Lattice gas on the Shastry–Sutherland lattice, with V₁, V₂, V₃ and V₆

The infinite Shastry–Sutherland lattice has sites (1,−2), (−2,−1), (2,1), (−1,2), repeated with periods (6,0) and (0,6), with metric R² = x² + y². Each site has an occupation n = 0 or 1, and H = Σ V nᵢnⱼ, counting each pair once, with couplings labelled by symmetry class.

class | R² | example | pairs per site
1 | 8 | (4,−1) to (2,1) | 1/2
2 | 10 | (2,1) to (−1,2) | 2
3 | 20 | (−2,−1) to (2,1) | 1
6 | 36 | (−4,1) to (2,1) | 2

Bound the least energy per site E₀ at each density θ from 0 to 1/2, for (V₁, V₂, V₃, V₆) = (−5, 5, 1, 5), (12, 3, 4, 4), (3, 1, 2, 2) and (6, 3, 1, 1).

With spatial averages θ = ⟨n⟩ and P = ⟨nᵢnⱼ⟩, the energy per site is E = (1/2)V₁P₁ + 2V₂P₂ + V₃P₃ + 2V₆P₆. An inequality that holds in every state of a small cluster can be averaged over all the cluster's symmetry images. That makes it a linear constraint on these moments in any configuration, periodic or not. Below, a, b, c, … are the values on a cluster's sites, in order, and brackets give the classes of their pairs. Coexisting domains of two structures attain the chord between their points (θ, E). Kanamori's method proves a chord to be E₀ by writing E minus the chord as a sum of nonnegative terms.

For (−5, 5, 1, 5), E = −(5/2)P₁ + 10P₂ + P₃ + 10P₆. A search of periodic cells suggests these structures, with moments (θ, P₁, P₂, P₃, P₆):
I: the empty lattice; (0, 0, 0, 0, 0); E = 0
II: particles only where x + y ≡ 1, 5 mod 12 (8-site cell); (1/4, 1/4, 0, 0, 0); E = −5/8
III: particles only where x − y ≡ 0, 1, 8 mod 9 (12-site cell); (1/3, 1/6, 0, 1/6, 0); E = −1/4
IV: particles only where x − y ≡ 1 mod 4 (8-site cell); (1/2, 1/2, 1/4, 0, 0); E = 5/4

On the triangle a (1,−2), b (−1,2), c (1,4) [bc in class 1; ab in 3; ac in 6], the integer N = a−b+c has ⟨N⟩ = θ and ⟨N²⟩ = 3θ − 2P₁ − 2P₃ + 2P₆, so N(N−1) ≥ 0 gives L₁ = θ − P₁ − P₃ + P₆ ≥ 0.
Chord I–II is exact, as E + (5/2)θ = (5/2)L₁ + 10P₂ + (7/2)P₃ + (15/2)P₆ ≥ 0.
On the square a (1,−2), b (−2,−1), c (2,1), d (−1,2) [ab, ac, bd, cd in 2; ad, bc in 3], N = a+b+c+d has ⟨N⟩ = 4θ and ⟨N²⟩ = 4θ + 8P₂ + 4P₃, so (N−1)(N−2) ≥ 0 gives L₂ = 1 − 4θ + 4P₂ + 2P₃ ≥ 0.
Chord II–III is exact, as E − ((9/2)θ − 7/4) = (5/2)L₁ + (7/4)L₂ + 3P₂ + (15/2)P₆ ≥ 0.
On (1,−2), (2,1), (1,4) [ab, bc in 2; ac in 6], (a+b+c−1)(a+b+c−2) ≥ 0 gives L₃ = 1 − 3θ + 2P₂ + P₆ ≥ 0.
Chord III–IV is exact, as E − (9θ − 13/4) = (5/2)L₁ + (7/4)L₂ + (3/2)L₃ + 6P₆ ≥ 0.

So at chemical potential μ the ground state has θ = 1/4 for −5/2 < μ < 9/2 and θ = 1/3 for 9/2 < μ < 9. A linear program at fixed θ also bounds E₀, starting from the range that the one-site moment leaves each term alone (Fréchet's inequalities). The table gives its bound at the θ of II, III and IV as larger clusters are admitted, and the worst gap there, relative to the 27/8 by which IV beats a random arrangement with the same θ, which has E = 37/8.

θ | 1/4 | 1/3 | 1/2 | gap
each term alone (Fréchet) | −5/8 | −5/6 | −5/4 | 74%
plus L on ≤ 3 sites | −5/8 | −5/6 | 5/4 | 17%
plus L on ≤ 4 sites | −5/8 | −1/4 | 5/4 | 0

For (12, 3, 4, 4), E = 6P₁ + 6P₂ + 4P₃ + 8P₆. The candidates are:
I: θ = 0, E = 0
V: particles only at (4,−7), (−1,−4), (7,−2), (2,1), (−7,2), (−2,5), (8,7), (−5,10), with periods (18,0), (0,18) (36-site cell); (2/9, 0, 0, 0, 0); E = 0
VI: particles only at (4,−7), (−4,−5), (−7,−4), (1,−2), (10,−1), (2,1), (5,2), (−5,4), (−2,5), (8,7), (−1,8), (7,10), with periods (18,0), (0,18) (36-site cell); (1/3, 0, 1/9, 0, 0); E = 2/3
VII: particles only at (1,−14), (4,−7), (5,−4), (1,−2), (−16,1), (2,1), (−13,2), (−1,2), (−2,5), (1,10), with periods (6,6), (18,−18) (24-site cell); (5/12, 0, 1/6, 1/4, 0); E = 2
VIII: particles only where 3x + y ≡ 1, 11 mod 12 (8-site cell); (1/2, 0, 1/4, 1/2, 0); E = 7/2

Chord I–V is exact, as E = 6P₁ + 6P₂ + 4P₃ + 8P₆ ≥ 0.
On a (1,−2), b (−2,−1), c (−4,1), d (2,1), e (−1,2), f (1,4), add these lines, whose means follow the arrows:
  −c − 2(a + b + d + e) → −9θ
  2bc + ef → 3P₁
  2(ab + ad + be + de) + ce → 9P₂
  2(ae + bd) → 4P₃
  2cd + af → 3P₆
  ac − cf → 0, in a further class 5, with R² = 34
Over 2⁶ states the least sum is −2, so L₄ = 2 − 9θ + 3P₁ + 9P₂ + 4P₃ + 3P₆ ≥ 0.
Chord V–VI is exact, as E − (6θ − 4/3) = (2/3)L₄ + 4P₁ + (4/3)P₃ + 6P₆ ≥ 0.
On the sites of L₁, (a+b+c−1)(a+b+c−2) ≥ 0 gives L₅ = 1 − 3θ + P₁ + P₃ + P₆ ≥ 0.
On a (1,−2), b (−2,−1), c (4,−1), d (−4,1), e (2,1), f (−1,2), g (1,4), add:
  −c − 2(a + f + g) − 3d − 4(b + e) → −18θ
  3(bd + ce) + fg → 7P₁
  3df + ab + ac + ae + bf + ef + eg → 9P₂
  3be + af → 4P₃
  3(bc + de) + 2ag → 8P₆
  bg + cg − 2cf → 0, in class 5
Over 2⁷ states the least sum is −5, so L₆ = 5 − 18θ + 7P₁ + 9P₂ + 4P₃ + 8P₆ ≥ 0.
Chord VI–VII is exact, as E − (16θ − 14/3) = (4/3)L₅ + (2/3)L₆ + (4/3)P₆ ≥ 0.
On a (5,−4), b (1,−2), c (7,−2), d (4,−1), e (2,1), f (−1,2), g (5,2), k (1,4), add:
  −3(a + c + f + k) − 4(b + d + e + g) → −28θ
  3(ac + fk) + 2de → 8P₁
  2(ad + bd + be + cd + dg + ef + eg + ek) → 16P₂
  ab + bf + cg + gk → 4P₃
  2(ag + bc + bk + fg) → 8P₆
Over 2⁸ states the least sum is −8, so L₇ = 2 − 7θ + 2P₁ + 4P₂ + P₃ + 2P₆ ≥ 0.
Chord VII–VIII is exact, as E − (18θ − 11/2) = (5/2)L₅ + (3/2)L₇ + (1/2)P₁ + (5/2)P₆ ≥ 0.
So θ = 2/9 for 0 < μ < 6, θ = 1/3 for 6 < μ < 16 and θ = 5/12 for 16 < μ < 18. At θ = 1/2 the linear program's bound, with Fréchet's inequalities always kept, drops from 7/2 to 8/3 without L₅. No other single L matters there.

For (3, 1, 2, 2), E = (3/2)P₁ + 2P₂ + 2P₃ + 4P₆. The candidates are:
I: θ = 0, E = 0
V: θ = 2/9, E = 0
VI: θ = 1/3, E = 2/9
IX: particles only where x − y ≡ 1, 3, 11, 15, 19, 27, 29 mod 36 (24-site cell); (5/12, 1/4, 1/6, 0, 0); E = 17/24
IV: θ = 1/2, E = 5/4

Chord I–V is exact, as E = (3/2)P₁ + 2P₂ + 2P₃ + 4P₆ ≥ 0.
Chord V–VI is exact, as E − (2θ − 4/9) = (2/9)L₄ + (5/6)P₁ + (10/9)P₃ + (10/3)P₆ ≥ 0.
On a (1,−2), b (−2,−1), c (4,−1), d (2,1), e (−1,2), f (1,4), g (4,5), add:
  −2(a + b + e + f) − 3g − 5(c + d) → −21θ
  4cd + ef → 5P₁
  3fg + ab + ac + ad + be + de + df → 9P₂
  4bd + 3dg + ae → 8P₃
  4bc + 3cg + af → 8P₆
  ce + cf − 2bf → 0, in class 5
Over 2⁷ states the least sum is −6, so L₈ = 6 − 21θ + 5P₁ + 9P₂ + 8P₃ + 8P₆ ≥ 0.
On a (1,−2), b (−2,−1), c (4,−1), d (−4,1), e (2,1), f (−1,2), g (1,4), k (−2,5), l (4,5), add:
  −2(a + f + g) − 3(d + k + l) − 5(b + c + e) → −30θ
  4ce + 3bd + fg → 8P₁
  3gl + ab + ac + ae + bf + ef + eg → 9P₂
  4be + 3dk + af → 8P₃
  4bc + 3(bk + cl + de + kl) + ag → 17P₆
  cf + cg − 2bg → 0, in class 5
Over 2⁹ states the least sum is −9, so L₉ = 9 − 30θ + 8P₁ + 9P₂ + 8P₃ + 17P₆ ≥ 0.
Chord VI–IX is exact, as E − ((35/6)θ − 31/18) = (5/54)L₈ + (7/54)L₉ + (2/9)P₃ + (19/18)P₆ ≥ 0.
On a (1,−2), b (−4,1), c (2,1), d (−1,2), e (−5,4), f (1,4), add:
  −(a + b + c + e + f) − 2d → −7θ
  df → P₁
  ac + bd + be + cd → 4P₂
  ad + de → 2P₃
  af + bc + ef → 3P₆
Over 2⁶ states the least sum is −2, so L₁₀ = 2 − 7θ + P₁ + 4P₂ + 2P₃ + 3P₆ ≥ 0.
Chord IX–IV is exact, as E − ((13/2)θ − 2) = L₅ + (1/2)L₁₀ + (3/2)P₆ ≥ 0.
So θ = 2/9 for 0 < μ < 2, θ = 1/3 for 2 < μ < 35/6 and θ = 5/12 for 35/6 < μ < 13/2. At θ = 1/2 the linear program's bound drops from 5/4 to 111/92 without L₅. No other single L matters there.

For (6, 3, 1, 1), E = 3P₁ + 6P₂ + P₃ + 2P₆. The candidates are:
I: θ = 0, E = 0
V: θ = 2/9, E = 0
X: particles only where 2x + 3y ≡ 1, 2, 4, 5 mod 24 (16-site cell); (1/4, 0, 0, 1/16, 0); E = 1/16
XI: particles only where 4x + 3y ≡ 1, 2, 4, 5, 8, 28 mod 30 (20-site cell); (3/10, 0, 0, 3/20, 1/20); E = 1/4
XII: particles only where 2x − y ≡ 0, 1, 3, 4 mod 10 (20-site cell); (2/5, 0, 1/10, 1/5, 1/10); E = 1
VIII: θ = 1/2, E = 2

Chord I–V is exact, as E = 3P₁ + 6P₂ + P₃ + 2P₆ ≥ 0.
Chord V–X is exact, as E − ((9/4)θ − 1/2) = (1/4)L₄ + (9/4)P₁ + (15/4)P₂ + (5/4)P₆ ≥ 0.
On (4,−1), (−1,2), (1,4) [bc in 1; ab, ac in 5], (b+c−a)(b+c−a−1) ≥ 0 gives θ + P₁ − 2P₅ ≥ 0. On a (1,−2), b (−2,−1), c (2,1), d (−1,2), e (1,4) [de in 1; ab, ac, bd, cd, ce in 2; ad, bc in 3; be in 5; ae in 6], N = a+b+c+d+e has ⟨N⟩ = 5θ and ⟨N²⟩ = 5θ + 2P₁ + 10P₂ + 4P₃ + 2P₆ + 2P₅, so (N−1)(N−2) ≥ 0 gives 1 − 5θ + P₁ + 5P₂ + 2P₃ + P₆ + P₅ ≥ 0. Adding these two with weights 1 and 2 cancels P₅ and leaves L₁₁ = 2 − 9θ + 3P₁ + 10P₂ + 4P₃ + 2P₆ ≥ 0.
On a (2,−5), b (5,−4), c (1,−2), d (7,−2), e (−2,−1), f (2,1), g (8,1), k (−1,2), l (5,2), m (1,4), o (−2,5), p (4,5), add:
  b + d − (e + f + p) − 2(c + l) − 4(k + m + o) → −17θ
  4km + 3bd → 7P₁
  4(ko + mo) + 3(ce + lp) + 2(cf + ek + fk + fl + fm + mp) + ab + dg → 28P₂
  2(ck + lm) + ef + fp − (bc + dl) → 4P₃
  2(cm + eo + kl + op) + af + fg → 10P₆
  2fo − (ae + gp) → 0, in a further class 4, with R² = 32
  2(em + kp) − 2(bf + df) → 0, in class 5
  2(co + lo) − 2(be + dp) → 0, in a further class 7, with R² = 58
Over 2¹² states the least sum is −4, so L₁₂ = 4 − 17θ + 7P₁ + 28P₂ + 4P₃ + 10P₆ ≥ 0.
Chord X–XI is exact, as E − ((15/4)θ − 7/8) = (1/16)L₁₁ + (3/16)L₁₂ + (3/2)P₁ + (1/8)P₂ ≥ 0.
On a (1,−2), b (2,1), c (−1,2), d (1,4) [cd in 1; ab, bc, bd in 2; ac in 3; ad in 6], N = a+b+c+d has ⟨N⟩ = 4θ and ⟨N²⟩ = 4θ + 2P₁ + 6P₂ + 2P₃ + 2P₆, so (N−1)(N−2) ≥ 0 gives L₁₃ = 1 − 4θ + P₁ + 3P₂ + P₃ + P₆ ≥ 0.
On a (1,−2), b (4,−1), c (2,1), d (−1,2), e (1,4), add:
  −b − 2(a + c + e) → −7θ
  2bc + de → 3P₁
  2(ab + ac + ce) → 6P₂
  2ae → 2P₆
  be − bd → 0, in class 5
Over 2⁵ states the least sum is −2, so L₁₄ = 2 − 7θ + 3P₁ + 6P₂ + 2P₆ ≥ 0.
Chord XI–XII is exact, as E − ((15/2)θ − 2) = L₁₃ + (1/2)L₁₄ + (1/2)P₁ ≥ 0.
On (2,1), (−1,2), (1,4) [bc in 1; ab, ac in 2], (a+b+c−1)(a+b+c−2) ≥ 0 gives L₁₅ = 1 − 3θ + P₁ + 2P₂ ≥ 0.
Chord XII–VIII is exact, as E − (10θ − 3) = L₇ + L₁₅ ≥ 0.
So θ = 2/9 for 0 < μ < 9/4, θ = 1/4 for 9/4 < μ < 15/4, θ = 3/10 for 15/4 < μ < 15/2 and θ = 2/5 for 15/2 < μ < 10. At θ = 1/2 the linear program's bound drops from 2 to 7/4 without L₁₅. No other single L matters there.

The searches whose results were kept took 1 s.